Glauber dynamics of a lattice gas on the anisotropic triangular lattice

Every site of the anisotropic triangular lattice (each site has 4 slanted bonds and 2 horizontal bonds) has a particle (●) or none (○). A configuration's weight has a factor 0 per slanted bond with both ends occupied, 1/4 per horizontal bond with both ends occupied and 1/4 per particle. At rate 1 each site is redrawn given the rest. Bound the generator's least nonzero decay rate Δ, for all large periodic systems whose sides are multiples of 6 cells.

All bounds and ranges are rounded outwards (lower limits down, upper ones up). The percentage width comes from the printed bounds.

Dobrushin's bound. A one-site difference between two coupled copies heals at rate 1. It spreads to a neighbour no faster than its influence, the total variation by which it changes that neighbour's law. So Δ ≥ 1 − Σ influence. Throughout, outside neighbours are treated as independent, even if shared or adjacent, which only adds cases. A site's law, as one neighbour (the partner) changes, with one row for each value of its odds:
other neighbours | odds ●:○ without the partner | P(●) if the partner is ●, ○ | influence
slanted bond:
slanted ●●●, horizontal ●● | 0:1 | 0, 0 | 0
slanted ○○○, horizontal ●● | 1:64 | 0, 1/65 | 1/65
slanted ○○○, horizontal ●○ | 1:16 | 0, 1/17 | 1/17
slanted ○○○, horizontal ○○ | 1:4 | 0, 1/5 | 1/5
horizontal bond:
slanted ●●●●, horizontal ● | 0:1 | 0, 0 | 0
slanted ○○○○, horizontal ● | 1:16 | 1/65, 1/17 | 48/1105
slanted ○○○○, horizontal ○ | 1:4 | 1/17, 1/5 | 12/85
Here 1 − (4·1/5 + 2·12/85) is −7/85, so it fails.

Pairs. Minus the generator is a sum H of projectors hₓ = 1 − (conditional average over site x), which commute unless adjacent, so H² ≥ H + Σ{h,h′} over bonds. Also {h,h′} ≥ −c(h + h′), with c the two sites' maximal correlation given the rest. The largest distinct values:
bond | their odds without each other | joint weights | c²
slanted | 1:4, 1:4 | [[0,1], [1,4]] | 1²/(1·5·1·5) = 1/25
horizontal | 1:4, 1:4 | [[1,16], [16,64]] | 192²/(17·80·17·80) = 144/7225
So the largest c on each bond equals the largest influence, and this gains nothing on Dobrushin.

The coefficient of h may depend on the other sites, which h leaves alone. An exact check shows {h,h′} + ah + a′h′ ≥ 0 with these a, listed by the site's odds without its partner, for partner ●, ○ (a dash where h vanishes):
slanted bond: 1:64 → –, 0.0154; 1:16 → –, 0.0589; 1:4 → –, 0.2001
horizontal bond: 1:16 → 0.4675, 0.0366; 1:4 → 0.7248, 0.0983
Over its bonds, a site's a add up to 4·0.0154 + 2·0.4675 = 0.9966 amid slanted ○○○○, horizontal ●●; 4·0.0589 + 0.0366 + 0.7248 = 0.997 amid slanted ○○○○, horizontal ●○; 4·0.2001 + 2·0.0983 = 0.997 amid slanted ○○○○, horizontal ○○. The largest possible sum is 0.997, so Δ ≥ 0.003.

Clusters. A semidefinite program shares the products in H² among the bonds and the connected sets of k sites, so that each set's Σb{h,h′} + Σah is ≥ 0 for every boundary. Then Δ ≥ 1 − Σa, summed over the sets that contain a site.
k | shapes | boundary cases | Δ ≥ (each a constant) | Δ ≥ (each a depends on the neighbours) | unknowns in the latter | seconds
2 | 2 | 14 | fails (≈ −0.082) | 0.00346 | 7 | 0.02
3 | 4 | 122 | 0.434 | 0.434 | 47 | 0.09
4 | 12 | 1005 | 0.484 | 0.492 | 185 | 2
Without the positive products of non-neighbours, k = 4 gives 0.456.

Upper bound. Δ ≤ ⟨H²⟩/⟨H⟩ for any test function. Take Σεₓuₓ, with u = 1, 0 on ●, ○ and ε having phases in multiples of π/3 whose differences have mean cosine −1/2 on slanted bonds and −1/2 on horizontal bonds (averaging over the pattern's symmetric images gives every such bond that mean). With dₓ = hₓuₓ, the ratio is 1 + 2Σ_bonds Re(ε*ε′)⟨dd′⟩/Σ_sites |ε|²⟨d²⟩. Each average lies between its extremes over all boundary conditions of a surrounding patch:
patch | ⟨d²⟩ | ⟨dd′⟩ slanted | ⟨dd′⟩ horizontal | Δ ≤
10 sites (0.03 s) | 0.067 to 0.157 | 0.0082 to 0.0267 | 0.0061 to 0.02 | 0.857
14 sites (0.05 s) | 0.067 to 0.138 | 0.0082 to 0.0237 | 0.0061 to 0.0162 | 0.837
20 sites (0.8 s) | 0.0678 to 0.0902 | 0.0082 to 0.0162 | 0.0061 to 0.0124 | 0.751
Per cell, the last is 1 + (−2·0.0082 − 0.0061)/(0.0902). So 0.492 ≤ Δ ≤ 0.751, a width of 34% of the upper bound.